Width of the first band of the optical superlattice 8 cos 2x + 10 cos 8x − 15 cos 10x

An atom on the infinite line has H = −d²/dx² + V with V = 8 cos 2x + 10 cos 8x − 15 cos 10x, of period π, in recoil units. Bound the width of band 1, counting the lowest as 1.

Bounds are rounded outwards (lower ones down, upper ones up). Percentages, and bounds on the width for this V, come from the printed numbers.

V is even, so by Floquet theory gap n lies between the levels aₙ and bₙ that grow out of cos nx and sin nx. Band 1 runs from a₀ to min(a₁, b₁), and bounding all three as below shows that these are a₀ and b₁. Subdividing the period proves V ≥ v = −30, against −33 from the amplitudes alone.

a₀ is the lowest level among 1, cos 2x, cos 4x, …, where
V × 1 = 8 cos 2x + 10 cos 8x − 15 cos 10x
V cos 2x = 4 + 4 cos 4x + 5 cos 6x − 7.5 cos 8x + 5 cos 10x − 7.5 cos 12x
V cos 4x = 4 cos 2x + 5 cos 4x − 3.5 cos 6x + 5 cos 12x − 7.5 cos 14x
V cos 6x = 5 cos 2x − 3.5 cos 4x + 4 cos 8x + 5 cos 14x − 7.5 cos 16x
V cos 8x = 5 − 7.5 cos 2x + 4 cos 6x + 4 cos 10x + 5 cos 16x − 7.5 cos 18x
Twice the mean of f(H − E)g, for f and g up to cos 8x, is the matrix

  [−2E, 8, 0, 0, 10]
  [8, 4 − E, 4, 5, −7.5]
  [0, 4, 21 − E, −3.5, 0]
  [0, 5, −3.5, 36 − E, 4]
  [10, −7.5, 0, 4, 64 − E]

At E = −6 its pivots in Gaussian elimination (exact in sign) are 12.0, 4.67, 23.6, 34.1 and −3.38. As one is negative, min–max gives a₀ < −6. On the omitted waves H − E ≥ q² + v − E, where q ≥ 10 is the wave number. So the Schur complement is at least the matrix minus Σ uuᵀ/(q² + v − E), with u each wave's column of couplings. For the lower bound take E = −8.1:

omitted | u | denominator
cos 10x | (−15, 5, 0, 0, 4) | 100 − 30 + 8.1 = 78.1
cos 12x | (0, −7.5, 5, 0, 0) | 144 − 30 + 8.1 = 122.1
cos 14x | (0, 0, −7.5, 5, 0) | 196 − 30 + 8.1 = 174.1
cos 16x | (0, 0, 0, −7.5, 5) | 256 − 30 + 8.1 = 234.1
cos 18x | (0, 0, 0, 0, −7.5) | 324 − 30 + 8.1 = 302.1

The entries that change are
(1, 1): 16.2 − 225/78.1 ≈ 13.3191
(1, 2): 8 + 75/78.1 ≈ 8.9603
(1, 5): 10 + 60/78.1 ≈ 10.7682
(2, 2): 12.1 − 25/78.1 − 56.25/122.1 ≈ 11.3192
(2, 3): 4 + 37.5/122.1 ≈ 4.3071
(2, 5): −7.5 − 20/78.1 ≈ −7.7561
(3, 3): 29.1 − 25/122.1 − 56.25/174.1 ≈ 28.5722
(3, 4): −3.5 + 37.5/174.1 ≈ −3.2846
(4, 4): 44.1 − 25/174.1 − 56.25/234.1 ≈ 43.7161
(4, 5): 4 + 37.5/234.1 ≈ 4.1602
(5, 5): 72.1 − 16/78.1 − 25/234.1 − 56.25/302.1 ≈ 71.6021

The pivots become 13.3, 5.29, 25.1, 36.8 and 1.38. As none is negative, a₀ ≥ −8.1.

b₁ is the lowest level among sin x, sin 3x, sin 5x, …, where
V sin x = −4 sin x + 4 sin 3x − 5 sin 7x + 12.5 sin 9x − 7.5 sin 11x
V sin 3x = 4 sin x − sin 5x + 7.5 sin 7x + 5 sin 11x − 7.5 sin 13x
V sin 5x = −sin 3x + 7.5 sin 5x + 4 sin 7x + 5 sin 13x − 7.5 sin 15x
V sin 7x = −5 sin x + 7.5 sin 3x + 4 sin 5x + 4 sin 9x + 5 sin 15x − 7.5 sin 17x
V sin 9x = 12.5 sin x + 4 sin 7x + 4 sin 11x + 5 sin 17x − 7.5 sin 19x
Up to sin 9x the matrix is

  [−3 − E, 4, 0, −5, 12.5]
  [4, 9 − E, −1, 7.5, 0]
  [0, −1, 32.5 − E, 4, 0]
  [−5, 7.5, 4, 49 − E, 4]
  [12.5, 0, 0, 4, 81 − E]

At E = −6.8 its pivots are 3.80, 11.6, 39.2, 34.5 and −3.97. As one is negative, b₁ < −6.8. For the lower bound take E = −7.8:

omitted | u | denominator
sin 11x | (−7.5, 5, 0, 0, 4) | 121 − 30 + 7.8 = 98.8
sin 13x | (0, −7.5, 5, 0, 0) | 169 − 30 + 7.8 = 146.8
sin 15x | (0, 0, −7.5, 5, 0) | 225 − 30 + 7.8 = 202.8
sin 17x | (0, 0, 0, −7.5, 5) | 289 − 30 + 7.8 = 266.8
sin 19x | (0, 0, 0, 0, −7.5) | 361 − 30 + 7.8 = 338.8

The entries that change are
(1, 1): 4.8 − 56.25/98.8 ≈ 4.231
(1, 2): 4 + 37.5/98.8 ≈ 4.380
(1, 5): 12.5 + 30/98.8 ≈ 12.804
(2, 2): 16.8 − 25/98.8 − 56.25/146.8 ≈ 16.164
(2, 3): −1 + 37.5/146.8 ≈ −0.745
(2, 5): 0 − 20/98.8 ≈ −0.202
(3, 3): 40.3 − 25/146.8 − 56.25/202.8 ≈ 39.852
(3, 4): 4 + 37.5/202.8 ≈ 4.185
(4, 4): 56.8 − 25/202.8 − 56.25/266.8 ≈ 56.466
(4, 5): 4 + 37.5/266.8 ≈ 4.141
(5, 5): 88.8 − 16/98.8 − 25/266.8 − 56.25/338.8 ≈ 88.378

The pivots become 4.23, 11.6, 39.8, 36.1 and 1.94. As none is negative, b₁ ≥ −7.8.

So −1.8 ≤ b₁ − a₀ ≤ 1.3, which gives no useful lower bound on the width. With other numbers of waves in each sector:

waves | a₀ | b₁ | uncertainty/width | time
1 | [−28, 1] | [−23, −2] | 5.5×10⁵% | 3 ms
2 | [−16, −3] | [−9.2, −4.2] | 2.0×10⁵% | 3 ms
3 | [−9.3, −4.2] | [−9.2, −4.2] | 1.1×10⁵% | 3 ms
4 | [−9.0, −4.5] | [−8.5, −5.1] | 8.7×10⁴% | 2 ms
5 | [−8.1, −6.0] | [−7.77, −6.87] | 3.3×10⁴% | 3 ms
6 | [−7.63, −7.35] | [−7.579, −7.514] | 3805% | 2 ms
7 | [−7.581, −7.557] | [−7.571, −7.550] | 496% | 8 ms
8 | [−7.580, −7.558] | [−7.571, −7.552] | 452% | 4 ms
9 | [−7.580, −7.566] | [−7.5697, −7.5627] | 232% | 3 ms
10 | [−7.5785, −7.5754] | [−7.56924, −7.56827] | 45% | 3 ms
11 | [−7.57825, −7.57804] | [−7.569172, −7.569140] | 2.7% | 4 ms
12 | [−7.578238, −7.578226] | [−7.569171, −7.569158] | 0.28% | 3 ms
13 | [−7.578238, −7.578226] | [−7.5691705, −7.5691628] | 0.22% | 7 ms
14 | [−7.5782371, −7.5782329] | [−7.5691703, −7.5691684] | 0.067% | 4 ms
15 | [−7.57823691, −7.57823631] | [−7.56917017, −7.56917002] | 0.0083% | 8 ms
16 | [−7.57823689, −7.57823686] | [−7.56917017, −7.56917016] | 0.00044% | 3 ms

The width therefore lies in [0.00906669, 0.00906673], about 0.91% of the free value 1 − 0.

A band's Wannier function is centred on x = 0 if its two edges have the same parity, and on π/2 otherwise (Kohn, Zak). Certified with up to 24 waves, and rounded outwards:

band | bottom | top | centre
1 | a₀ ≥ −7.5783 | b₁ ≤ −7.5691 | π/2
2 | a₁ ≥ −2.2556 | b₂ ≤ −2.1860 | π/2
3 | a₂ ≥ 6.0845 | a₃ ≤ 7.0320 | 0

Changing one amplitude:

amplitude of cos 10x | width of band 1
15 | [0.0364, 0.0365]
0 | [0.0203, 0.0204]
−7.5 | [0.0139, 0.0140]
−15 | [0.00906, 0.00907]
−30 | [0.00341, 0.00342]
−45 | [0.00115, 0.00116]